Casimir bounds for Fe₄Cu₂ as a triangular prism

Sites 1, 6 are Cu²⁺ (s = 1/2); sites 2, 3, 4, 5 are Fe³⁺ (s = 5/2). H = Σ J Sᵢ·Sⱼ over 9 bonds (model values, cm⁻¹):
J = 60 on 1–2, 1–3, 4–6, 5–6
J = 30 on 2–3, 4–5
J = 20 on 1–4, 3–6
J = 10 on 2–5
Bound E₀, the lowest of its 5184 energies, by splitting H into solvable pieces.

Bounds are rounded outwards (lower ones down, upper ones up). Gaps, the slack and its shares come from the printed numbers.

If H is a sum of pieces, E₀ is at least the sum of their lowest eigenvalues. S(A) sums the spins on the sites A, so S(A)² = Σ s(s+1) + 2Σ Sᵢ·Sⱼ. Two such spins of sizes a and b, coupled to c (written a ⊗ b → c), have S(A)·S(B) = [c(c+1) − a(a+1) − b(b+1)]/2. Images are under (1 6)(2 5)(3 4).

Minimizing each bond, E₀ ≥ −4×60×(1/2)×(5/2 + 1) − 2×20×(1/2)×(5/2 + 1) − 2×30×(5/2)×(5/2 + 1) − 10×(5/2)×(5/2 + 1) = −1102.5. That would need S₂·S(1,3,5) = −1.75 − 2×8.75 = −19.25, below its minimum −16.25.

A star is a site with some of its neighbours. A linear program shares the couplings among stars:
  20 S₁·S(2,3,4) ≥ −20×(1/2)×(15/2 + 1) = −85; likewise S₆·S(3,4,5)
  5 S₂·S(1,3,5) ≥ −5×(5/2)×(11/2 + 1) = −81.25; likewise S₅·S(2,4,6)
  25 S₁·S(2,3) ≥ −25×(1/2)×(5 + 1) = −75; likewise S₆·S(4,5)
  10 S₂·S(1,3) ≥ −10×(5/2)×(3 + 1) = −100; likewise S₅·S(4,6)
  15 S₃·S(1,2) ≥ −15×(5/2)×(3 + 1) = −150; likewise S₄·S(5,6)
Pairs in several pieces get their full J: 25 + 20 + 10 + 5 = 60 on 1–2; 25 + 20 + 15 = 60 on 1–3; 15 + 10 + 5 = 30 on 2–3; 2×5 = 10 on 2–5 (and pairs equivalent by symmetry). So E₀ ≥ −2×85 − 2×81.25 − 2×75 − 2×100 − 2×150 = −982.5. No weights do better: ⟨Sᵢ·Sⱼ⟩ = −1.5 on 1–2, 1–3, 4–6, 5–6; −1.25 on 1–4, 3–6; −8.5 on 2–3, 4–5; −6.25 on 2–5 obeys all such inequalities at this energy. But it makes S(1,2,3)² = 18.25 + 2×(−2×1.5 − 8.5) = −4.75, below its minimum 0.75.

Adding triangles:
  20 S₁·S(2,3,4) ≥ −20×(1/2)×(15/2 + 1) = −85; likewise S₆·S(3,4,5)
  10 S₁·S(2,3) ≥ −10×(1/2)×(5 + 1) = −30; likewise S₆·S(4,5)
  15 S(1,2,3)² ≥ 15×(1/2)×(3/2) = 11.25; likewise S(4,5,6)²
  10 S₂·S₅ ≥ −10×(5/2)×(5/2 + 1) = −87.5
Pairs in several pieces get their full J: 30 + 20 + 10 = 60 on 1–2, 1–3 (and pairs equivalent by symmetry). Subtract the squares' s(s+1) terms, 30×0.75 + 60×8.75 = 547.5. So E₀ ≥ −2×85 − 2×30 + 2×11.25 − 87.5 − 547.5 = −842.5. Bicliques such as S(1,5)·S(2,4) gain nothing.

S(A)², S(B)² and S(A)·S(B) commute, so mixed pieces are solvable too, bonded or not:
  −1.2 S(2,3)·S(4,5,6) + 0.2 S(2,3)² + 7.2 S(4,5,6)² is least at 1 ⊗ 1/2 → 3/2: −1.2×0.5 + 0.2×2 + 7.2×0.75 = 5.2 [2 images]
  19.6 S₁·S(2,3,4) + 1.1 S(2,3,4)² is least at 1/2 ⊗ 7/2 → 3: 19.6×(−2.25) + 1.1×15.75 = −26.775 [2 images]
  6.2 S₂·S(1,3,5) + 1.4 S(1,3,5)² is least at 5/2 ⊗ 11/2 → 3: 6.2×(−16.25) + 1.4×35.75 = −50.7 [2 images]
  −1.6 S₂·S(1,4,6) + 0.8 S(1,4,6)² is least at 5/2 ⊗ 5/2 → 5: −1.6×6.25 + 0.8×8.75 = −3 [2 images]
  21.4 S₁·S(2,3) + 2.7 S(2,3)² is least at 1/2 ⊗ 1 → 1/2: 21.4×(−1) + 2.7×2 = −16 [2 images]
  −S₃·S(4,5) + 0.7 S(4,5)² is least at 5/2 ⊗ 1 → 7/2: −2.5 + 0.7×2 = −1.1 [2 images]
  0.2 S₁·S₃ ≥ −0.2×(1/2)×(5/2 + 1) = −0.35; likewise S₄·S₆
  −3.2 S₁·S₆ ≥ −3.2×(1/2)×(1/2) = −0.8
Pairs in several pieces get their full J: 21.4 + 19.6 + 14.4 + 6.2 − 1.6 = 60 on 1–2; 21.4 + 19.6 + 14.4 + 2.8 + 1.6 + 0.2 = 60 on 1–3; 19.6 + 1.6 − 1.2 = 20 on 1–4; 2.8 − 1.2 − 1.6 = 0 on 1–5; 2×1.6 − 3.2 = 0 on 1–6; 14.4 + 6.2 + 5.4 + 2.2 + 1.4 + 0.4 = 30 on 2–3; 2.8 + 2.2 − 1 − 2×1.2 − 1.6 = 0 on 2–4; 2×6.2 − 2×1.2 = 10 on 2–5; 2×2.2 − 2×1 − 2×1.2 = 0 on 3–4 (and pairs equivalent by symmetry). Subtract the squares' s(s+1) terms, 57×8.75 + 20.4×0.75 = 514.05. So E₀ ≥ 2×5.2 − 2×26.775 − 2×50.7 − 2×3 − 2×16 − 2×1.1 − 2×0.35 − 0.8 − 514.05 = −700.3.

Any state's mean energy bounds E₀ from above. A collinear state with 2, 4, 6 down frustrates 1–3, 4–6 and gives −2×187.5 − 2×75 − 62.5 − 2×25 + 2×75 = −487.5. In a coupled state Sᵢ acts as gᵢS(A) (projection theorem), with g = 1 at first. Joining A to B adds the energy K times the product S(A)·S(B), where K = Σ J gᵢgⱼ over the bonds between them:
  Align S(1,5) to 3: g = 1/6 for s = 1/2 and 5/6 for s = 5/2.
  Align S(2,6) to 3: g = 1/6 for s = 1/2 and 5/6 for s = 5/2.
  S(1,5) with S₄, 3 ⊗ 5/2 → 1/2: product (0.75 − 12 − 8.75)/2 = −10, K = 20×(1/6) + 30×(5/6) = 85/3, energy −850/3; g scales by (12 − 10)/0.75 = 8/3 and −5/3.
  S(1,4,5) with S₃, 1/2 ⊗ 5/2 → 3: product (12 − 0.75 − 8.75)/2 = 1.25, K = 60×(4/9) = 80/3, energy 100/3; g scales by (0.75 + 1.25)/12 = 1/6 and 5/6.
  S(1,3,4,5) with S(2,6), 3 ⊗ 3 → 0: product (0 − 12 − 12)/2 = −12, K = 60×(2/27)×(5/6) + 30×(5/6)×(5/6) + 20×(1/6)×(5/6) + 60×(−5/18)×(1/6) + 10×(10/27)×(5/6) + 60×(1/6)×(10/27) = 5075/162, energy −10150/27.
So E₀ ≤ −850/3 + 100/3 − 10150/27 = −16900/27, with S = 0.

method | certified E₀ | relative gap to −652.22
9 bonds | ≥ −1102.50 | 69%
+ 24 stars | ≥ −982.50 | 51%
+ 2 triangles | ≥ −842.50 | 29%
+ 3 bicliques | ≥ −842.50 | 29%
15 pieces as above | ≥ −700.30 | 7.4%
best mixed pieces found (<0.1 s) | ≥ −699.73 | 7.3%
SDP, ⟨O†O⟩ ≥ 0 for O linear in the spins (9 moments, <0.1 s) | ≥ −797.54 | 22%
SDP, O quadratic (60 moments, <0.1 s) | ≥ −661.63 | 1.4%
collinear | ≤ −487.50 | 25%
coupled | ≤ −625.92 | 4.0%
diagonalization (blocks ≤ 93, <0.1 s) | −652.23 to −652.22 | 0

Uncertified ⟨Sᵢ·Sⱼ⟩, averaged over images, in the ground state (coupled state in brackets): −0.74 (−0.74) on 1–2, −0.07 (0.56) on 1–3, −1.23 (−1.67) on 1–4, −7.48 (−8.33) on 2–3, −5.61 (−3.70) on 2–5. The last split's slack, −652.22 + 700.3 = 48.08, divides among its pieces by how far their means in that state (from unrounded correlations) exceed their minima:
piece | mean | minimum | share with images
−1.2 S(2,3)·S(4,5,6) + 0.2 S(2,3)² + 7.2 S(4,5,6)² | 12.8 | 5.2 | 32%
21.4 S₁·S(2,3) + 2.7 S(2,3)² | −10.6 | −16 | 22%
6.2 S₂·S(1,3,5) + 1.4 S(1,3,5)² | −47.3 | −50.7 | 14%
19.6 S₁·S(2,3,4) + 1.1 S(2,3,4)² | −23.7 | −26.775 | 13%
−1.6 S₂·S(1,4,6) + 0.8 S(1,4,6)² | −0.05 | −3 | 12%
−S₃·S(4,5) + 0.7 S(4,5)² | −0.1 | −1.1 | 4%
0.2 S₁·S₃ | −0.01 | −0.35 | 1%
−3.2 S₁·S₆ | −0.24 | −0.8 | 1%
Rounding makes the shares total 99%.

Diagonalization finds S = 1 for the ground state, not the coupled state's 0. It puts other total spins, led by 0, above −643.12, so at least 9.1 cm⁻¹ higher.